The order of the low levels of OH⁷⁺ at R = 1.5 bohr

Two electrons move in the continuum around fixed nuclei: O and H are a distance R apart, where R = 1.5. In atomic units Ĥ = h₁ + h₂ + 1/r₁₂, with h = −∇²/2 − 8/r_O − 1/r_H. Energies omit the nuclear repulsion, 8/1.5 ≈ 5.333. The point group is C∞v, of whose rotations about the z axis only multiples of 45° are used to sort the states. Levels are numbered 1¹Σ⁺, 2¹Σ⁺, … in each sector. How much of their order can be proved?

Bounds are rounded outwards (lower ones down, upper ones up). Gaps come from the printed numbers.

The states of h below −3.5 are counted by the eigenvalues above 1 of its Birman–Schwinger kernel. Expanding that in 1300 Sturmians, with a bound on the rest, shows that eigenvalue number 15 is at most 0.899, so there are only 14: 6×σ + 3×π + δ. Gaussian orbitals |i⟩ approximate those, and 5×σ + 3×π + δ more allow for correlation. Bounds on their residuals prove h ≥ Σ eᵢ|i⟩⟨i| − 3.5(1 − P), where P projects on all 27. These are the main ones used below, with their radius about the centre of charge, their mean inverse distance from each kind of centre (which shows where they sit) and their e:

orbital | √⟨r²⟩ | ⟨1/r_O⟩ | ⟨1/r_H⟩ | e
1σ | 0.273 | 8.00 | 0.67 | −32.668
2σ | 0.681 | 1.96 | 0.90 | −8.879
1π | 0.699 | 2.01 | 0.64 | −8.642
3σ | 0.846 | 2.01 | 0.53 | −8.527
4σ | 1.4 | 0.93 | 1.59 | −4.927

Without repulsion a configuration has its bare energy, the sum of its e. A state with an electron outside P is only known to lie above −32.668 − 3.5 = −36.168, a ceiling on every bound from these orbitals. Bazley's projection restores part of the repulsion: by Cauchy–Schwarz, 1/r₁₂ is at least the operator that is (Q r₁₂ Q)⁻¹ on a set Q of configurations and 0 elsewhere, so that replacement lowers every level. Here Q holds all 729 products, and the true Ĥ in the same space gives upper bounds (9.1 s). Each gap is relative to the level's distance below the one-electron ion at −32.667.

level | leading configuration (uncertified) | its bare energy | lower | upper | gap
1¹Σ⁺ | (1σ)² over 99% | −32.668 − 32.668 = −65.336 | −60.816 | −60.481 | 1.2%
1³Σ⁺ | 1σ 2σ 88% | −32.668 − 8.879 = −41.547 | −40.015 | −40.000 | 0.20%
2¹Σ⁺ | 1σ 2σ 93% | −32.668 − 8.879 = −41.547 | −39.809 | −39.751 | 0.82%
1³Π | 1σ 1π 98% | −32.668 − 8.642 = −41.310 | −39.589 | −39.569 | 0.29%
2³Σ⁺ | 1σ 3σ 89% | −32.668 − 8.527 = −41.195 | −39.583 | −39.565 | 0.26%
1¹Π | 1σ 1π 97% | −32.668 − 8.642 = −41.310 | −39.424 | −39.370 | 0.81%
3¹Σ⁺ | 1σ 3σ 93% | −32.668 − 8.527 = −41.195 | −39.394 | −39.336 | 0.87%
3³Σ⁺ | 1σ 4σ 98% | −32.668 − 4.927 = −37.595 | −36.767 | −36.719 | 1.2%
4¹Σ⁺ | 1σ 4σ 97% | −32.668 − 4.927 = −37.595 | −36.724 | −36.656 | 1.7%

The same calculation puts every other level at −36.168 or above, so exactly 4·1 + 1·2 + 3·3 + 1·6 = 21 states lie lower, counting each level's spin and spatial degeneracy. The proved order is 1¹Σ⁺ < 1³Σ⁺ < 2¹Σ⁺ < {1³Π, 2³Σ⁺} < {1¹Π, 3¹Σ⁺} < {3³Σ⁺, 4¹Σ⁺}, with overlapping enclosures in braces. Repulsion puts 2³Σ⁺ below 1¹Π, although 1σ 3σ starts 0.115 above 1σ 1π.

Separate Temple–Lehmann bounds with correlated Gaussians, listed only where they beat Bazley's and at least halve the gap, narrow 1¹Σ⁺ to [−60.4902335, −60.4901965] and 1³Π to [−39.57594, −39.57276].

Where one configuration makes up at least half of both a triplet and a singlet of the same symmetry, the best of these enclosures test Hund's rule. The means are those of the pure configuration in each spin:

configuration | levels | ⟨r₁₂⟩ | ⟨1/r₁₂⟩ | singlet − triplet | lower level
1σ 2σ | 1³Σ⁺, 2¹Σ⁺ | 0.732, 0.708 | 1.65, 1.95 | [0.191, 0.264] | triplet
1σ 1π | 1³Π, 1¹Π | 0.671, 0.636 | 1.81, 2.08 | [0.14876, 0.20594] | triplet
1σ 3σ | 2³Σ⁺, 3¹Σ⁺ | 0.732, 0.711 | 1.64, 1.96 | [0.171, 0.247] | triplet
1σ 4σ | 3³Σ⁺, 4¹Σ⁺ | 1.44, 1.43 | 0.867, 0.926 | [−0.005, 0.111] | undecided